Ising model on the ABC-stacked triangular lattice, with J₁, J₂, J₃, J₅, J₆ and h

The infinite ABC-stacked triangular lattice consists of the integer points (x, y, z) with x − y ≡ z mod 3, with metric R² = x² + xy + y² + 4z². Each site has a spin σ = ±1, and H = Σ J σᵢσⱼ − Σ h σᵢ, counting each pair once, with couplings labelled by symmetry class.

class | R² | example | pairs per site
1 | 3 | (0,0,0) to (1,1,0) | 3
2 | 5 | (0,0,0) to (1,0,1) | 3
3 | 8 | (0,0,0) to (0,2,1) | 3
5 | 11 | (0,0,0) to (2,1,1) | 6
6 | 12 | (0,0,0) to (2,2,0) | 3

Bound the ground-state energy per site, E₀, for (J₁, J₂, J₃, J₅, J₆, h) = (4, 1, 1, 1, 1, 50), (3, 1, 2, 1, −2, 40) and (8, 9, 7, −1, 5, 142).

With spatial averages M = ⟨σ⟩ and C = ⟨σᵢσⱼ⟩, the energy per site is E = 3J₁C₁ + 3J₂C₂ + 3J₃C₃ + 6J₅C₅ + 3J₆C₆ − hM. An inequality that holds in every state of a small cluster can be averaged over all the cluster's symmetry images. That makes it a linear constraint on these moments in any configuration, periodic or not. Below, a, b, c, … are the values on a cluster's sites, in order, and brackets give the classes of their pairs. Each step adds a constraint that the last optimum violates, and minimizes E again. The steps were picked from a wider search, with the final certificate known.

For (4, 1, 1, 1, 1, 50), E = −50M + 12C₁ + 3C₂ + 3C₃ + 6C₅ + 3C₆. Term by term, E ≥ −77 at the moments (M, C₁, C₂, C₃, C₅, C₆) = (1, −1, −1, −1, −1, −1).
On the pair a (0,0,0), b (1,1,0) [in class 1], L₁ = ⟨(1−a)(1−b)⟩ = 1 − 2M + C₁ ≥ 0. It was −2 at the last optimum; now linear programming gives E ≥ −53 at (1, 1, −1, −1, −1, −1).
On (0,0,0), (2,1,1) [in class 5], L₂ = ⟨(1−a)(1−b)⟩ = 1 − 2M + C₅ ≥ 0. It was −2; now E ≥ −41 at (1, 1, −1, −1, 1, −1).
On (0,0,0), (2,2,0) [in class 6], L₃ = ⟨(1−a)(1−b)⟩ = 1 − 2M + C₆ ≥ 0. It was −2; now E ≥ −35 at (1, 1, −1, −1, 1, 1).
On (0,0,0), (0,2,1) [in class 3], L₄ = ⟨(1−a)(1−b)⟩ = 1 − 2M + C₃ ≥ 0. It was −2; now E ≥ −29 at (1, 1, −1, 1, 1, 1).
On (0,0,0), (1,0,1) [in class 2], L₅ = ⟨(1−a)(1−b)⟩ = 1 − 2M + C₂ ≥ 0. It was −2; now E ≥ −27 at (0, −1, −1, −1, −1, −1).
On the equilateral triangle a (2,−1,0), b (0,0,0), c (1,1,0) [all pairs in class 1], ⟨(a+b+c)²⟩ = 3 + 6C₁ ≥ 1, as the sum is odd, so L₆ = 1 + 3C₁ ≥ 0. It was −2; now E ≥ −77/3 at (1/3, −1/3, −1/3, −1/3, −1/3, −1/3).
On the tetrahedron a (2,−1,0), b (0,0,0), c (1,1,0), d (1,0,1) [ab, ac, bc in class 1; ad, bd, cd in 2], ⟨(a+b+c+d−1)²⟩ = 5 − 8M + 6C₁ + 6C₂ ≥ 1, so L₇ = 2 − 4M + 3C₁ + 3C₂ ≥ 0. It was −4/3; now E ≥ −25 at (1/2, 0, 0, 0, 0, 0).
On a (0,0,0), b (1,1,0), c (0,−1,1), d (1,0,1), e (2,1,1) [ab, cd, de in 1; ac, ad, bd, be in 2; ae, bc in 5; ce in 6], ⟨(a+b+c+d+e−2)²⟩ = 9 − 20M + 6C₁ + 8C₂ + 4C₅ + 2C₆ ≥ 1, so L₈ = 4 − 10M + 3C₁ + 4C₂ + 2C₅ + C₆ ≥ 0. It was −1; now E ≥ −123/5 at (3/5, 1/5, 1/5, 1/5, 1/5, 1/5).
On a (0,0,0), b (1,1,0), c (−1,2,0), d (1,0,1), e (2,1,1), f (0,2,1) [ab, ac, bc, de, df, ef in 1; ad, bd, be, bf, cf in 2; af, cd in 3; ae, ce in 5], ⟨(a+b+c+d+e+f−3)²⟩ = 15 − 36M + 12C₁ + 10C₂ + 4C₃ + 4C₅ ≥ 1, so L₉ = 7 − 18M + 6C₁ + 5C₂ + 2C₃ + 2C₅ ≥ 0. It was −4/5; now E ≥ −73/3 at (2/3, 1/3, 1/3, 1/3, 1/3, 1/3).
The certificate is E + 73/3 = 10L₁ + (16/3)L₂ + 3L₃ + (7/3)L₄ + (4/3)L₅ + (1/3)L₉, in which no term is negative. From above, a search of periodic cells suggests σ = −1 only where 2x + z ≡ 0 mod 6 (6-site cell). Per cell 6 of 18, 6 of 18, 6 of 18, 12 of 36 and 6 of 18 pairs are antiparallel, which matches the optimum, so E₀ = −73/3.
Relative to the ordering energy (a uniformly random configuration’s energy minus this one’s), 73/3, the gap went 216%, 118%, 68%, 44%, 19%, 11%, 5.5%, 2.7%, 1.1%, 0, and dropping one constraint reopens it to 27% (L₁), 44% (L₂), 19% (L₃), 19% (L₄), 4.4% (L₅) or 1.1% (L₉). As C₂ = 1/3 − L₁ − (1/3)L₂ − (1/3)L₄ + (1/6)L₅ + (1/6)L₉, any configuration within ε of E₀ has 1/3 − (1/7)ε ≤ C₂ ≤ 1/3 + (1/2)ε.

For (3, 1, 2, 1, −2, 40), E = −40M + 9C₁ + 3C₂ + 6C₃ + 6C₅ − 6C₆. With L₁ to L₉, E ≥ −374/15 at (1/3, −1/3, 7/15, −1/3, −1/3, 1).
On (0,0,0), (2,2,0), (1,0,1) [ac in 2; bc in 5; ab in 6], (b+c−a)² ≥ 1 gives L₁₀ = 1 − C₂ + C₅ − C₆ ≥ 0. It was −4/5; now E ≥ −74/3 at (2/3, 1/3, 1/3, 1/3, 1/3, 1).
On a (2,−1,0), b (0,0,0), c (1,1,0), d (−1,2,0), e (0,3,0), f (1,0,1), g (−1,1,1), k (2,1,1), l (0,2,1), add these lines, whose means follow the arrows:
  −5(a + e) − 10(b + c + d + f + g + k + l) → −80M
  3(ab + de) + 2(bc + bd + cd + fg + fk + fl + gl + kl) + ac + ce → 24C₁
  2(af + bf + bg + cf + ck + cl + dg + dl + el) → 18C₂
  2(bl + cg + df) + ak + ek → 8C₃
  2(bk + dk) + ag + eg → 6C₅
  −4ae → −4C₆
  2gk − (ad + be) → 0, in a further class 4, with R² = 9
Over 2⁹ states the least sum is −36, so L₁₁ = 18 − 40M + 12C₁ + 9C₂ + 4C₃ + 3C₅ − 2C₆ ≥ 0. It was −4/3; now E ≥ −24 at (3/4, 1/2, 1/2, 1/2, 1/2, 1).
The certificate is E + 24 = 3L₁ + 3L₂ + 4L₄ + (3/2)L₁₀ + (1/2)L₁₁ + (7/2)(1 − C₆). Take σ = −1 only at (0,0,0), with periods (4,−2,0), (2,2,0), (2,0,2) (8-site cell). Per cell 6 of 24, 6 of 24, 6 of 24, 12 of 48 and 0 of 24 pairs are antiparallel, which matches the optimum, so E₀ = −24.
Relative to the ordering energy, 24, the gap went 3.9%, 2.8%, 0, and dropping one constraint reopens it to 4.2% (L₁), 25% (L₄), 3.9% (L₁₀) or 2.8% (L₁₁). Dropping just L₂ costs nothing. The simpler choice of σ = −1 only at (0,0,0), with periods (1,0,1), (3,−2,−1), (1,2,−1) (4-site cell) has moments (1/2, 0, 1/3, 0, 1/3, 1), so the certificate's nonzero term is L₂ = 1/3, and it lies 3·(1/3) = 1 above the lower bound.

For (8, 9, 7, −1, 5, 142), E = −142M + 24C₁ + 27C₂ + 21C₃ − 6C₅ + 15C₆. With L₁ to L₁₁, E ≥ −77 at (1/2, 0, 0, 0, 1, 0).
On (−2,1,0), (0,3,0), (1,0,1) [ac, bc in 5; ab in 6], (a+b−c)² ≥ 1 gives L₁₂ = 1 − 2C₅ + C₆ ≥ 0. It was −1; now E ≥ −357/5 at (3/5, 1/5, 1/5, 1/5, 3/5, 1/5).
On the octahedron a (0,0,0), b (1,1,0), c (−1,2,0), d (1,0,1), e (−1,1,1), f (0,2,1) [ab, ac, bc, de, df, ef in 1; ad, ae, bd, bf, ce, cf in 2; af, be, cd in 3], ⟨(a+b+c+d+e+f−3)²⟩ = 15 − 36M + 12C₁ + 12C₂ + 6C₃ ≥ 1, so L₁₃ = 7 − 18M + 6C₁ + 6C₂ + 3C₃ ≥ 0. It was −4/5; now E ≥ −209/3 at (2/3, 1/3, 1/3, 1/3, 2/3, 1/3).
On a (1,−2,0), b (2,−1,0), c (0,0,0), d (3,0,0), e (1,1,0), f (−1,2,0), g (1,0,1), k (−1,1,1), l (0,2,1), add:
  −b − 3(k + l) − 4(a + c + d + e + g) − 7f → −34M
  3kl + ab + ac + bc + bd + be + ce + cf + de + ef → 12C₁
  3(fk + fl) + bg + cg + eg → 9C₂
  ag + dg + fg → 3C₃
  −3(bk + bl) → −6C₅
  ad + af + df → 3C₆
  ae + cd − 2bf → 0, in class 4
Over 2⁹ states the least sum is −17, so L₁₄ = 17 − 34M + 12C₁ + 9C₂ + 3C₃ − 6C₅ + 3C₆ ≥ 0. It was −2/3; now E ≥ −69 at (2/3, 1/3, 1/3, 1/3, 5/9, 1/3).
The certificate is E + 69 = 6L₁ + 12L₃ + 15L₄ + 12L₅ + L₁₃ + L₁₄. Take σ = −1 only where 2x − y + z ≡ 0 mod 6 (6-site cell). Per cell 6 of 18, 6 of 18, 6 of 18, 8 of 36 and 6 of 18 pairs are antiparallel, which matches the optimum, so E₀ = −69.
Relative to the ordering energy, 69, the gap went 12%, 3.5%, 0.97%, 0, and dropping one constraint reopens it to 0.58% (L₁), 11% (L₃), 30% (L₄), 9.0% (L₅), 0.53% (L₁₃) or 0.97% (L₁₄). For general couplings the multipliers are (4J₅ + h − 6J₂ − 6J₃ − 6J₆)/2 on L₁, 3J₅ + 3J₆ on L₃, (6J₃ + h − 6J₁ − 6J₂ − 8J₅ − 6J₆)/4 on L₄, (h − 6J₁ − 6J₃ − 2J₅ − 6J₆)/2 on L₅, (6J₁ + 6J₂ + 6J₃ + 20J₅ + 6J₆ − h)/12 on L₁₃ and −J₅ on L₁₄. Varying h alone, the proof holds for 130 ≤ h ≤ 154.

The searches whose results were kept took 1 s.